Weighted clusters for the mixed-field Ising model on a six-coordinated tetragonal net, J = (−0.2, 1, 0.5), g = 3.5, h = 1.2

Spins 1/2 with Pauli matrices X, Y, Z sit on an infinite six-coordinated tetragonal net. Its 3D cell has eight sites (A1 to A8), and A1(0,0,1) is A1 shifted by (0,0,1) cells. Each cell's 24 bonds form three symmetry classes:
class 1, J₁ = −0.2: A1–A1(0,0,1), A2–A2(0,0,1), A3–A3(0,0,1), A4–A4(0,0,1), A5–A5(0,0,1), A6–A6(0,0,1), A7–A7(0,0,1), A8–A8(0,0,1) (making chains)
class 2, J₂ = 1: A1–A3, A1–A3(0,0,1), A2–A5, A2–A5(0,0,1), A4–A6, A4–A6(0,0,−1), A7–A8, A7–A8(0,0,−1) (making chains)
class 3, J₃ = 0.5: A1–A2, A1–A6(1,0,−1), A2–A8(1,0,0), A3–A4, A3–A5(0,1,0), A4–A7(0,1,1), A5–A7, A6–A8 (making chains)
H = Σ J ZᵢZⱼ − h Σ Xᵢ − g Σ Zᵢ counts each bond once, with g = 3.5 and h = 1.2. Bound the ground-state energy per site, e.

Bounds are rounded outwards (lower ones down, upper ones up). Gaps and percentages come from the printed numbers.

Let z₁, z₂, z₃ be the means of ⟨ZZ⟩ over each class, x that of ⟨X⟩ over the sites and m that of ⟨Z⟩ over the sites. Then e = −0.2 z₁ + z₂ + 0.5 z₃ − 1.2 x − 3.5 m. A site's X term anticommutes with its half of its bonds plus its Z term, of norm 5.2. Their squares add, so e ≥ −√(1.2² + 5.2²) ≥ −5.3367.

Any state bounds e from above. These repeat a unit along the given cell vectors, perhaps with commuting or disjoint gates on top, so that interval arithmetic can evaluate them on the infinite lattice.
optimized unit | repeated by | e ≤
eight unentangled spins | (1,0,0) (0,1,0) (0,0,1) | −2.6900
eight spins with 24 commuting gates exp(−iθSᶻSᶻ), one a bond, in local axes | (1,0,0) (0,1,0) (0,0,1) | −2.7139
two 12-site clusters | (1,0,0) (0,1,0) (0,0,3) | −2.7069
two 12-site clusters joined by six 4-site gates | (1,0,0) (0,1,2) (0,0,3) | −2.7112

For Anderson's cluster bound, spread one cell's total couplings, −1.6 for z₁, 8 for z₂, 4 for z₃, −9.6 for x and −28 for m, over the matching terms in a cluster, to make an operator W. Averaged over its symmetry copies, ⟨W⟩ = 8e in the ground state, so e ≥ λ/8 for its lowest eigenvalue λ. The weights can be tuned, and other terms added with weights that cancel over equivalent places, since neither changes that average. These are five of 35 clusters tried with tuned weights, each the best trade-off of bound and simplicity in its size range, except IV, picked as a weaker contrast:
I, A1 with its six neighbours: A1, A3, A3(0,0,1), A1(0,0,1), A1(0,0,−1), A2, A6(1,0,−1)
II, A1 with its six neighbours and two further sites: A1, A3, A3(0,0,1), A1(0,0,1), A1(0,0,−1), A2, A6(1,0,−1), A4, A5(0,1,1)
III, A1 with its six neighbours and three further sites: A1, A3, A3(0,0,1), A4, A5(0,1,1), A7(0,1,1), A1(0,0,1), A1(0,0,−1), A2, A6(1,0,−1)
IV, a pentagon with six of its 17 neighbours: A1, A2, A8(1,0,0), A6(1,0,0), A1(0,0,1), A2(0,0,1), A6(1,0,−1), A8(1,0,1), A8(1,0,−1), A4(1,0,0), A5(0,0,1)
V, A1 with its six neighbours and five further sites: A1, A3, A3(0,0,1), A4, A5(0,1,1), A7(0,1,1), A1(0,0,1), A1(0,0,−1), A2, A6(1,0,−1), A4(0,0,1), A5(0,1,0)

The table has certified lower bounds on e, with the number of free weights in brackets. The gap is from a row's best bound to the best trial state's energy, relative to that energy's magnitude, 2.7139.
cluster | sites | bonds by class | equal weights | tuned weights | added pair terms | added three-site terms | gap | seconds
I | 7 | 3+4+2 | −3.1966 | −2.7200 (8) | −2.7198 (21) | −2.7197 (49) | 0.21% | 1
II | 9 | 3+4+4 | −3.3393 | −2.7192 (11) | −2.7182 (48) | not run | 0.16% | 6
III | 10 | 3+4+6 | −3.3394 | −2.7192 (14) | −2.7178 (60) | not run | 0.14% | 12
IV | 11 | 5+4+8 | −3.1654 | −2.7304 (16) | −2.7290 (90) | not run | 0.56% | 19
V | 12 | 5+4+8 | −3.7081 | −2.7183 (18) | not run | not run | 0.16% | 15
On III, tuned weights close 99% of the gap from −3.3394 and added pair terms 0.22%. The 10 sites of III beat the 11 of IV by 0.0112.

Number the sites of I from 1 to 7. Each row's terms share its weight evenly.
for | terms | equal weight | mean in a ground state of that W | tuned weight
z₁ | 1–4, 1–5 | −16/15 | −0.653 | −1.6
z₁ | 2–3 | −8/15 | 0.906 | 0
z₂ | 1–2, 1–3 | 4 | −0.851 | 7.5
z₂ | 2–5, 3–4 | 4 | 0.709 | 0.5
z₃ | 1–6, 1–7 | 4 | −0.859 | 4
x | 1 | −48/35 | 0.460 | −7.8
x | 2, 3 | −96/35 | 0.300 | −1.2
x | 4, 5 | −96/35 | 0.654 | −0.2
x | 6, 7 | −96/35 | 0.238 | −0.4
m | 1 | −4 | −0.878 | −16.9
m | 2, 3 | −8 | 0.950 | −8
m | 4, 5 | −8 | 0.755 | 0.5
m | 6, 7 | −8 | 0.970 | −3.6
Equal weights let m be −0.878 on site 1 but 0.970 on the equivalent site 6. Tuning gives these two terms the weights −17 and −1.8, and both means become 0.727 in a mixture of the tuned W's lowest states. With these rounded weights, interval Cholesky factorization proves W ≥ −21.7653, so e ≥ −2.7207. The table's −2.7200 comes from a separate certificate, with the weights tuned to seven decimals.

The best lower bound is the table's entry for III with added pair terms, whose certificate isn't printed. So −2.7178 ≤ e ≤ −2.7139, which is 0.0239 to 0.0278 below the unentangled state's −2.6900.
uncertified mean | optimum of cluster III | best trial state | difference × coefficient in e
z₁ | 0.5659 | 0.5692 | −0.0007
z₂ | 0.4934 | 0.5172 | 0.0238
z₃ | 0.5056 | 0.5334 | 0.0139
x | 0.6557 | 0.6520 | 0.0044
m | 0.7326 | 0.7433 | −0.0375
The last column adds up to 0.0039, which is cluster III's gap.

Retuning cluster II, without added terms, at other values of h gives these bounds, beside some of its uncertified means:
h | e ≥ | x
0.45 | −2.3008 | 0.41
0.7 | −2.4189 | 0.53
0.95 | −2.5611 | 0.60
1.45 | −2.8886 | 0.70
1.7 | −3.0668 | 0.73
2.2 | −3.4432 | 0.78
Used as a trial state at another h, the original ground state has energy e + (−x)(h − 1.2), which can't be below that row's bound. Since e ≤ −2.7139, h = 1.45 gives x ≤ (−2.8886 + 2.7139)/(−0.25) ≤ 0.699 and h = 0.95 gives x ≥ (−2.5611 + 2.7139)/0.25 ≥ 0.611.